Anticommuting sets for six Pauli strings on three qubits

Each site has a spin ½ with Pauli matrices X, Y, Z, and a string is a product of these. Enclose the lowest eigenvalue E₀ of
  (a) H = 2Z₁Z₃ + 2Z₂X₃ − 2X₂Z₃ + X₁X₂X₃ − 2Z₁Z₂X₃ − Y₁X₂Y₃
  (b) H = −2Z₁Z₃ + 2Z₂X₃ − 2X₂Z₃ + 2X₁X₂X₃ + Z₁Z₂X₃ − 2Y₁X₂Y₃
  (c) H = 2Z₁Z₃ + 4Z₂X₃ − 2X₂Z₃ + 2X₁X₂X₃ + Z₁Z₂X₃ + 2Y₁X₂Y₃

Bounds are rounded outwards (lower ones down, upper ones up). Percentages come from the rounded numbers as printed.

(a) Giving each term its own lowest eigenvalue, E₀ ≥ −10. These terms anticommute:
  Z₁Z₃ with Z₂X₃, Z₁Z₂X₃
  Z₂X₃ with X₁X₂X₃
  X₂Z₃ with X₁X₂X₃, Y₁X₂Y₃
  Z₁Z₂X₃ with Y₁X₂Y₃
A sum Σ aP of mutually anticommuting strings squares to Σ a², so it is at least −√(Σ a²). Splitting the terms into such groups,
  X₁X₂X₃ + 2Z₂X₃ ≥ −√(1 + 4) = −√5
  −2Z₁Z₂X₃ + 2Z₁Z₃ ≥ −√(4 + 4) = −2√2
  −2X₂Z₃ − Y₁X₂Y₃ ≥ −√(4 + 1) = −√5
and E₀ ≥ −2√2 − 2√5 ≥ −7.3006.

Putting a = ⟨P⟩ gives Σ⟨P⟩² ≤ 1 on any such set. These inequalities can be added with weights, even where the sets overlap. The weighted sets
  2 × {Z₂X₃, X₁X₂X₃}
  2 × {Z₁Z₃, Z₂X₃}
  4 × {Z₁Z₃, Z₁Z₂X₃}
  1 × {X₂Z₃, X₁X₂X₃}
  3 × {X₂Z₃, Y₁X₂Y₃}
add up to 6⟨Z₁Z₃⟩² + 4⟨Z₂X₃⟩² + 4⟨X₂Z₃⟩² + 3⟨X₁X₂X₃⟩² + 4⟨Z₁Z₂X₃⟩² + 3⟨Y₁X₂Y₃⟩² ≤ 12. By Cauchy–Schwarz, with each squared coupling divided by its coefficient in that sum,
  ⟨H⟩² ≤ 12·(4/6 + 4/4 + 4/4 + 1/3 + 4/4 + 1/3) = 52,
so E₀ ≥ −2√13 ≥ −7.2112.

For an upper bound, take the state (unnormalized, with Z = 1 on ↑):
  |↑↑↑⟩ − |↑↓↑⟩ − 6|↓↑↑⟩ + 4|↓↑↓⟩ − 6|↓↓↑⟩ − 4|↓↓↓⟩ on sites 1, 2 and 3, with ⟨Z₁Z₃⟩ = −19/53, ⟨X₂Z₃⟩ = 51/53, ⟨Z₂X₃⟩ = −48/53, ⟨X₁X₂X₃⟩ = −8/53, ⟨Y₁X₂Y₃⟩ = 8/53, ⟨Z₁Z₂X₃⟩ = 48/53
This gives ⟨H⟩ = 2·(−19/53) + 2·(−48/53) − 2·(51/53) − 8/53 − 2·(48/53) − 8/53 = −348/53 ≤ −6.5660.

Hence −7.2112 ≤ E₀ ≤ −6.5660, a gap of 9.8% of the trial energy's depth below the spectrum's mean (at 0). Numerically (uncertified) E₀ ≈ −6.5799, so the lower bound has 98% of the slack. In the numerical ground state the sets have Σ⟨P⟩² ≈ 0.82, 0.97, 0.97, 0.97, 0.97. Equality in the bound would need, among other things, ⟨X₁X₂X₃⟩ ≈ −0.55, ⟨Y₁X₂Y₃⟩ ≈ 0.55 and ⟨Z₁Z₃⟩ ≈ −0.55, where that state has −0.11, 0.11 and −0.40.

(b) Term by term, E₀ ≥ −11. Grouping the terms,
  2X₁X₂X₃ + 2Z₂X₃ ≥ −√(4 + 4) = −2√2
  Z₁Z₂X₃ − 2Z₁Z₃ ≥ −√(1 + 4) = −√5
  −2X₂Z₃ − 2Y₁X₂Y₃ ≥ −√(4 + 4) = −2√2
and E₀ ≥ −4√2 − √5 ≥ −7.8930.

The weighted sets
  4 × {Z₂X₃, X₁X₂X₃}
  2 × {Z₁Z₃, Z₂X₃}
  3 × {Z₁Z₃, Z₁Z₂X₃}
  1 × {X₂Z₃, X₁X₂X₃}
  5 × {X₂Z₃, Y₁X₂Y₃}
add up to 5⟨Z₁Z₃⟩² + 6⟨Z₂X₃⟩² + 6⟨X₂Z₃⟩² + 5⟨X₁X₂X₃⟩² + 3⟨Z₁Z₂X₃⟩² + 5⟨Y₁X₂Y₃⟩² ≤ 15. By Cauchy–Schwarz,
  ⟨H⟩² ≤ 15·(4/5 + 4/6 + 4/6 + 4/5 + 1/3 + 4/5) = 61,
so E₀ ≥ −√61 ≥ −7.8103.

For an upper bound, take the state:
  7|↑↑↑⟩ − 3|↑↑↓⟩ + 7|↑↓↑⟩ + 3|↑↓↓⟩ − 4|↓↑↓⟩ − 4|↓↓↓⟩ on sites 1, 2 and 3, with ⟨Z₁Z₃⟩ = ⟨Y₁X₂Y₃⟩ = 28/37, ⟨X₂Z₃⟩ = 21/37, ⟨Z₂X₃⟩ = ⟨Z₁Z₂X₃⟩ = −21/37, ⟨X₁X₂X₃⟩ = −28/37
This gives ⟨H⟩ = −2·(28/37) + 2·(−21/37) − 2·(21/37) + 2·(−28/37) − 21/37 − 2·(28/37) = −273/37 ≤ −7.3783.

Hence −7.8103 ≤ E₀ ≤ −7.3783, a gap of 5.9% of the trial energy's depth below the spectrum's mean (at 0). Numerically E₀ ≈ −7.4029, so the lower bound has 94% of the slack. In the ground state the sets have Σ⟨P⟩² ≈ 0.86, 0.94, 0.86, 0.86, 0.94. Equality in the bound would need, among other things, ⟨Z₁Z₂X₃⟩ ≈ −0.64, ⟨Z₂X₃⟩ ≈ −0.64 and ⟨X₂Z₃⟩ ≈ 0.64, where that state has −0.52, −0.59 and 0.59.

(c) Term by term, E₀ ≥ −13. Grouping the terms,
  2X₁X₂X₃ + 4Z₂X₃ ≥ −√(4 + 16) = −2√5
  Z₁Z₂X₃ + 2Z₁Z₃ ≥ −√(1 + 4) = −√5
  −2X₂Z₃ + 2Y₁X₂Y₃ ≥ −√(4 + 4) = −2√2
and E₀ ≥ −2√2 − 3√5 ≥ −9.5367.

The weighted sets
  7 × {Z₂X₃, X₁X₂X₃}
  5 × {Z₁Z₃, Z₂X₃}
  2 × {Z₁Z₃, Z₁Z₂X₃}
  1 × {Z₁Z₂X₃, Y₁X₂Y₃}
  6 × {X₂Z₃, Y₁X₂Y₃}
add up to 7⟨Z₁Z₃⟩² + 12⟨Z₂X₃⟩² + 6⟨X₂Z₃⟩² + 7⟨X₁X₂X₃⟩² + 3⟨Z₁Z₂X₃⟩² + 7⟨Y₁X₂Y₃⟩² ≤ 21. By Cauchy–Schwarz,
  ⟨H⟩² ≤ 21·(4/7 + 16/12 + 4/6 + 4/7 + 1/3 + 4/7) = 85,
so E₀ ≥ −√85 ≥ −9.2196.

For an upper bound, take the state:
  4|↑↑↑⟩ − 7|↑↑↓⟩ + 4|↑↓↑⟩ + 7|↑↓↓⟩ − 3|↓↑↑⟩ + |↓↑↓⟩ + 3|↓↓↑⟩ + |↓↓↓⟩ on sites 1, 2 and 3, with ⟨Z₁Z₃⟩ = −41/75, ⟨X₂Z₃⟩ = 11/15, ⟨Z₂X₃⟩ = −62/75, ⟨X₁X₂X₃⟩ = −34/75, ⟨Y₁X₂Y₃⟩ = ⟨Z₁Z₂X₃⟩ = −2/3
This gives ⟨H⟩ = 2·(−41/75) + 4·(−62/75) − 2·(11/15) + 2·(−34/75) − 2/3 + 2·(−2/3) = −658/75 ≤ −8.7733.

Hence −9.2196 ≤ E₀ ≤ −8.7733, a gap of 5.1% of the trial energy's depth below the spectrum's mean (at 0). Numerically E₀ ≈ −8.8108, so the lower bound has 92% of the slack. In the ground state the sets have Σ⟨P⟩² ≈ 0.92, 0.96, 0.75, 0.92, 0.96. Equality in the bound would need, among other things, ⟨X₁X₂X₃⟩ ≈ −0.65, ⟨X₂Z₃⟩ ≈ 0.76 and ⟨Z₁Z₃⟩ ≈ −0.65, where that state has −0.54, 0.67 and −0.58.